An electron in a layer with image forces and an electric field: local-energy bounds

In effective atomic units, H = −½ d²/dz² − 0.25/z + 0.02z − 0.125/(6 − z) acts in the 1D continuum region 0 < z < 6, with ψ = 0 on both walls. Each wall attracts the electron through one image charge, and images of images are neglected. The electric force is 0.02, towards the left wall. Bound E, the lowest level, from both sides.

Bounds are rounded outwards (lower ones down, upper ones up). Gaps come from the printed numbers.

Put z = 6x and write ψ = f(x). On 0 < x < 1,
  Hf = [−(50x − 50x²)f″ − (150 − 75x − 432x² + 432x³)f]/(3600x − 3600x²).
The boundary conditions are f(0) = 0 and f(1) = 0. If f > 0 inside, E lies between the extremes of the local energy e = Hf/f (Barta). For e to stay finite, f needs f″(0) = −3f′(0) and f″(1) = (3/2)f′(1).

Degree 4 allows:
  f = x(1 − x)(6 − 3x + x²) = 6x − 9x² + 4x³ − x⁴,
  f′ = 6 − 18x + 12x² − 4x³,
  f″ = −18 + 24x − 12x²,
  (3600x − 3600x²)·Hf = −300x² + 3117x³ − 6630x⁴ + 5541x⁵ − 2160x⁶ + 432x⁷,
  e = (−100 + 839x − 432x² + 144x³)/(7200 − 3600x + 1200x²).
Expand both polynomials in x^j(1 − x)^(3 − j):
j | numerator | denominator | ratio
0 | −100 | 7200 | −0.014
1 | 539 | 18000 | 0.030
2 | 946 | 15600 | 0.061
3 | 451 | 4800 | 0.094
The denominators are positive, so f has no other zero and e is a weighted mean of the ratios. Rows 0 and 3 prove −0.014 ≤ E ≤ 0.094.

Degree 7 does better:
  f = x(1 − x)(52 − 26x − 22x² + 36x³ − 15x⁴ + 3x⁵) = 52x − 78x² + 4x³ + 58x⁴ − 51x⁵ + 18x⁶ − 3x⁷,
  f′ = 52 − 156x + 12x² + 232x³ − 255x⁴ + 108x⁵ − 21x⁶,
  f″ = −156 + 24x + 696x² − 1020x³ + 540x⁴ − 126x⁵,
  (3600x − 3600x²)·Hf = 6600x² − 17586x³ + 21240x⁴ − 30576x⁵ + 50103x⁶ − 51588x⁷ + 29583x⁸ − 9072x⁹ + 1296x¹⁰,
  e = (2200 − 1462x + 1956x² − 4818x³ + 5109x⁴ − 2160x⁵ + 432x⁶)/(62400 − 31200x − 26400x² + 43200x³ − 18000x⁴ + 3600x⁵).
Expand both polynomials in x^j(1 − x)^(6 − j):
j | numerator | denominator | ratio
0 | 2200 | 62400 | 0.03526
1 | 11738 | 343200 | 0.03420
2 | 27646 | 753600 | 0.03669
3 | 32386 | 873600 | 0.03707
4 | 20771 | 577200 | 0.03599
5 | 7318 | 210000 | 0.03485
6 | 1257 | 33600 | 0.03741
Rows 1 and 6, rounded outwards, prove 0.03420 ≤ E ≤ 0.03742. Subdivision sharpens that to 0.03502 ≤ E ≤ 0.03742, with e least near x = 0.09.

The next level is Δ ≈ 0.375 higher. Polynomials fitted to flatten e about a numerical solution's energy, checked exactly, give:
degree | lower | upper | gap/Δ | seconds
6 | 0.0335 | 0.0381 | 0.012 | 0.007
8 | 0.03584 | 0.03596 | 3.2e-4 | 0.01
10 | 0.0359020 | 0.0359035 | 4.0e-6 | 0.01
12 | 0.035902769 | 0.035902794 | 6.7e-8 | 0.02

At E ≈ 0.03590 the eigenfunction's series begins x − 1.5x² + 0.0692x³ + 1.09x⁴ − 0.788x⁵, and f/52 begins x − 1.5x² + 0.0769x³ + 1.12x⁴ − 0.981x⁵. The printed f of degree 7 has ⟨z⟩ ≈ 2.700, against 2.698 for the eigenfunction (both uncertified). Its bounds are 0.0064 Δ apart, while its mean energy is only 6.3e-7 Δ above E (from unrounded values).

The lowest level of H + gz is concave in g, with slope ⟨z⟩. Local-energy bounds put it above 0.0385976 at g = 0.001, above 0.0332012 at g = −0.001 and below 0.0359028 at g = 0. The two chords give 2.6948 ≤ ⟨z⟩ ≤ 2.7016.